Two unequal rooms joined by two doors

The hard box 0 < x < 12, 0 < y < 10 has a thin hard wall at x = 7, open for 1 < y < 4 and 5 < y < 7. Bound the lowest levels of the continuum −∇².

Bounds, including those on the lowest level's shift, are rounded outwards (lower ones down, upper ones up). Gaps, percentages and the shift come from the printed numbers.

Without the wall, the first levels are 61π²/3600 = 0.1672 and 17π²/450 = 0.3729. With the doors shut, the first is 149π²/4900 = 0.30012. At energy E, the mode sin qy with q = mπ/10 has κ = √(q² − E), and with unit value at the wall and zero at both ends, its slope drops there by D = κ(coth 7κ + coth 5κ).

Weinstein's method lowers the levels by relaxing ψ = 0 on the wall to the single condition ∫gψ dy = 0. Take g = 1 on (0, 0.75), 7 on (0.75, 1), 12 on (4, 4.25), 6 on (4.25, 4.75), 11 on (4.75, 5), 11 on (7, 7.25) and 2 on (7.25, 10), so that G = ∫g sin qy dy = [1 + 6 cos(3q/4) − 7 cos(q) + 12 cos(4q) − 6 cos(17q/4) + 5 cos(19q/4) − 11 cos(5q) + 11 cos(7q) − 9 cos(29q/4) − 2 cos(10q)]/q. At E = 0.272:

m | κ | D | G | G²/D ≤
1 | 0.416298i | −2.0314 | 13.5474 | −90.34
2 | 0.3504 | 0.7278 | −2.561 | 9.02
3 | 0.7850 | 1.571 | −0.788 | 0.40
4 | 1.1433 | 2.2866 | −4.8059 | 10.11
5 | 1.4817 | 2.963 | 6.508 | 14.30
6 | 1.81137 | 3.6227 | 9.6059 | 25.48
7 | 2.1364 | 4.273 | −0.639 | 0.10
8 | 2.4586 | 4.917 | −6.319 | 8.13
9 | 2.779 | 5.558 | 5.494 | 5.44
10 | 3.098 | 6.196 | 3.929 | 2.50

The later terms add at most 14.16, for a total of at most −0.7. A negative total means that the constraint removes the one level below E, so λ₁ ≥ 0.272. From above, let ψ solve −∇²ψ = Eψ in each room. Across the doors it is piecewise linear, with 0 at the ends and 4 at 1.5, 6 at 2.5, 5 at 3.5, 5 at 5.5, 5 at 6 and 4 at 6.5. Its transform is F = [−8 sin(q) + 6 sin(3q/2) + 3 sin(5q/2) + 9 sin(7q/2) − 10 sin(4q) − 10 sin(5q) + 10 sin(11q/2) + 2 sin(6q) + 6 sin(13q/2) − 8 sin(7q)]/q². At E = 0.279:

m | κ | D | F | F²D ≤
1 | 0.424622i | −2.7467 | 15.5479 | −663.9
2 | 0.34027 | 0.7098 | 7.710 | 42.2
3 | 0.7806 | 1.562 | 2.870 | 12.9
4 | 1.14024 | 2.2805 | 4.9603 | 56.2
5 | 1.4793 | 2.959 | −4.626 | 63.4
6 | 1.8094 | 3.619 | −9.015 | 294.2
7 | 2.1347 | 4.269 | 0.738 | 2.4
8 | 2.457 | 4.914 | 2.803 | 38.7
9 | 2.7777 | 5.555 | −2.477 | 34.1
10 | 3.097 | 6.194 | −1.621 | 16.3

The later terms add at most 76.4, for a total of at most −27.1. This has the sign of ∫|∇ψ|² − Eψ², so λ₁ ≤ 0.279. With several functions of each kind the sums become matrices, whose negative eigenvalues count the levels. The first row below starts afresh, with a constant g on each piece of wall and a single hat function in each door, and later rows subdivide these, most finely near the wall's tips.

functions g, ψ | λ₁ | λ₂ | λ₃ | λ₄ | λ₁'s gap/shift | time
3, 2 | 0.266 to 0.284 | 0.427 to 0.453 | 0.546 to 0.574 | 0.701 to 0.734 | 71% | 0.1 s
11, 10 | 0.2732 to 0.2765 | 0.4354 to 0.4404 | 0.5626 to 0.5662 | 0.7152 to 0.7201 | 13% | 0.2 s
22, 20 | 0.27441 to 0.27523 | 0.4371 to 0.4384 | 0.5640 to 0.5650 | 0.7169 to 0.7183 | 3.2% | 0.2 s
47, 42 | 0.274770 to 0.274841 | 0.4376 to 0.4378 | 0.5644 to 0.5645 | 0.7174 to 0.7177 | 0.28% | 0.4 s

The shift of λ₁ from the shut room is 0.02527 to 0.02535, and the table divides by the first. That is 19% of what removing the wall would give, with 50% of it open.